Weighted cluster bounds for the two-orbital Kanamori model on the dimerized chain at n = 11/6

Spin-½ electrons move on an infinite one-dimensional lattice with sites A and B in each cell. Each site i also has a second orbital, labelled i′. Each cell's bonds, with the far end's cell offset in brackets, are of two types:
  α (strong): A–B, with t = 1, t′ = 1
  β (weak): B–A(1), with t = 0.5, t′ = 0.5
Each site has two bonds.

  H = Σ_bonds [−t T_ij − t′ T_i′j′] + Σ_sites [U d_i + U₂ d_i′ + U′ n_i n_i′ − J_H(2 S_i·S_i′ + (1/2) n_i n_i′ − P_ii′)],

with T_ij = Σ_σ (c†_iσ c_jσ + h.c.), n_i = n_i↑ + n_i↓, d_i = n_i↑ n_i↓, S_i the spin at i and P_ij = c†_i↑ c†_i↓ c_j↓ c_j↑ + h.c. Here U = 2, U₂ = 2, U′ = 1 and J_H = 0.5. There are n = 11/6 electrons per site, or 11/3 per cell, and e is the ground-state energy per site. How well do clusters of 2 to 4 sites bound e from below?

Bounds are rounded outwards (lower ones down, upper ones up), and levels are rounded down unless marked “about”. Unless stated otherwise, gaps and percentages come from the printed numbers.

Single bonds. Sharing each site's terms equally among its bonds writes H − μ Σ (n_i + n_i′), with μ = 0.4, as a sum of two-site operators h.
  α, 1 per cell: h = −(T_12 + T_1′2′) + (d_1 + d_1′ + d_2 + d_2′) + 0.375(n_1 n_1′ + n_2 n_2′) − 0.5(S_1·S_1′ + S_2·S_2′) + 0.25(P_11′ + P_22′) − 0.2(n_1 + n_1′ + n_2 + n_2′). With N = 0 to 8 electrons the lowest levels are 0, −1.2, −0.275 − 0.125√257 ≥ −2.2790, −2.8092, −3.2142, −1.4592, 2.425 − 0.125√257 ≥ 0.4210, 2.85 and 5.4.
  β, 1 per cell: h = −0.5(T_12 + T_1′2′) + (d_1 + d_1′ + d_2 + d_2′) + 0.375(n_1 n_1′ + n_2 n_2′) − 0.5(S_1·S_1′ + S_2·S_2′) + 0.25(P_11′ + P_22′) − 0.2(n_1 + n_1′ + n_2 + n_2′). The levels are 0, −0.7, −0.275 − 0.125√65 ≥ −1.2828, −1.3807, −1.3601, −0.0307, 2.425 − 0.125√65 ≥ 1.4172, 3.35 and 5.4.
A cell has ⟨Σ (n_i + n_i′)⟩ = 11/3, so e ≥ [−3.2142 − 1.3807 + 0.4 × 11/3]/2 ≥ −1.5642.

Upper bounds come from trial states. Uncorrelated sites, filled at random so as to minimize just the on-site terms, have energy 5/12. A Hartree–Fock state (local spins up to 0.22 per orbital, a net spin of 0.08 per site) gives e ≤ −0.5852. Matrix-product states of bond dimension 16, 40 and 100 give e ≤ −0.7416, −0.7939 and −0.8012. A gap is the distance from a lower bound to −0.8012, relative to the energy 5/12 + 0.8012 ≈ 1.2179 gained over the uncorrelated sites.

Anderson's clusters. Averaging a ground state over the lattice's symmetries keeps its energy and gives equivalent terms equal means. All sites are equivalent. So if a cluster operator h has the same total coefficient, for each type of term, as one cell of H − μ Σ (n_i + n_i′), then 2e − (11/3)μ = ⟨h⟩, which is at least the lowest level λ of h over all sectors of particle number and Sᶻ. Each bound has its own best μ, and a cluster's means refer to a mixture of the lowest states of h with the right density. The table gives the lower bound on e when each total is shared equally, and when the shares are optimized. Sites are named by position, so B1 is site B of cell 1.
row | sites | bonds | largest sector | equal weights | optimized | gap | seconds
(a) | A0 B0 A1 | 1α 1β | 400 | −1.0915 | −0.9874 | 15% | 0.6
(b) | A0 B0 A1 B1 | 2α 1β | 4900 | −0.9004 | −0.8864 | 7.0% | 9

Number the sites as listed, from 1. Row (a) has bonds α 12, β 23. In its certificate, at μ = 1.15, h is the sum over rows of the coefficient times the average of the operators.
operators | equal share | mean at equal shares (uncertified) | optimized coefficient, rounded
d_i, total 4:
  d_1 | 1/3 | 0.17 | 1.22
  d_2 | 1/3 | 0.17 | 2.71
  d_3 | 1/3 | 0.04 | 0.07
d_i′, total 4:
  d_1′ | 1/3 | 0.13 | 1.22
  d_2′ | 1/3 | 0.16 | 2.71
  d_3′ | 1/3 | 0.02 | 0.07
n_i n_i′, total 1.5:
  n_1 n_1′ | 1/3 | 0.83 | 0.52
  n_2 n_2′ | 1/3 | 0.88 | 1
  n_3 n_3′ | 1/3 | 0.68 | −0.02
S_i·S_i′, total −2:
  S_1·S_1′ | 1/3 | 0.05 | −0.49
  S_2·S_2′ | 1/3 | 0.04 | −1.56
  S_3·S_3′ | 1/3 | 0.13 | 0.05
P_ii′, total 1:
  P_11′ | 1/3 | −0.02 | 0.33
  P_22′ | 1/3 | −0.02 | 0.55
  P_33′ | 1/3 | −0.01 | 0.12
n_i, total −2.3:
  n_1 | 1/3 | 0.99 | −0.65
  n_2 | 1/3 | 0.98 | −1.61
  n_3 | 1/3 | 0.99 | −0.04
n_i′, total −2.3:
  n_1′ | 1/3 | 0.88 | −0.65
  n_2′ | 1/3 | 0.94 | −1.61
  n_3′ | 1/3 | 0.71 | −0.04
The terms that leave no choice add −T_12 − T_1′2′ − 0.5 T_23 − 0.5 T_2′3′.
With 0, 1, 2, … electrons the lowest levels are about 0.00, −2.32, −4.33, −5.33, −6.198, −6.194, −6.190, −6.10, −6.00, −4.16, −2.14, 1.14, 4.80. The proved minimum gives e ≥ [−6.1983 + 1.15 × 11/3]/2 ≥ −0.9909. A separate certificate, not shown, has less rounded coefficients, and its own minimum over all particle numbers gives −0.9874. Equal weights let ⟨n_2′⟩ exceed ⟨n_3′⟩ by 0.23, and the optimum brings both to about 0.92.

Reweighting (a) gains 0.1041, or 36% of its gap at equal weights. By the unrounded bounds of separate runs, reweighting only d_i with d_i′ gives 62% of that gain, only S_i·S_i′ gives 23%, only n_i with n_i′ gives 13%, only n_i n_i′ gives 10% and only P_ii′ gives 1%. Reweighting all but d_i with d_i′ gives 41%, all but S_i·S_i′ gives 88%, all but n_i with n_i′ gives 86%, all but n_i n_i′ gives 88% and all but P_ii′ gives 98%.

The gap 0.1862 of (a) splits among the terms of H by the difference of their uncertified means:
term | coefficient per site | mean in the bound | in the best trial state | part of the gap
T_ij on β bonds | −0.25 | 0.9087 | 0.5421 | 0.0917
T_i′j′ on β bonds | −0.25 | 0.9087 | 0.5421 | 0.0917
Seven smaller terms, not listed, make up 0.0029. These approximate parts add up to 0.1863.

Result: −0.8864 ≤ e ≤ −0.8012, a gap of 7.0%. The lower bound comes from row (b), by a separate certificate that is not shown. The best mean-field energy found, −0.5852, is too high by 0.2160 to 0.3012.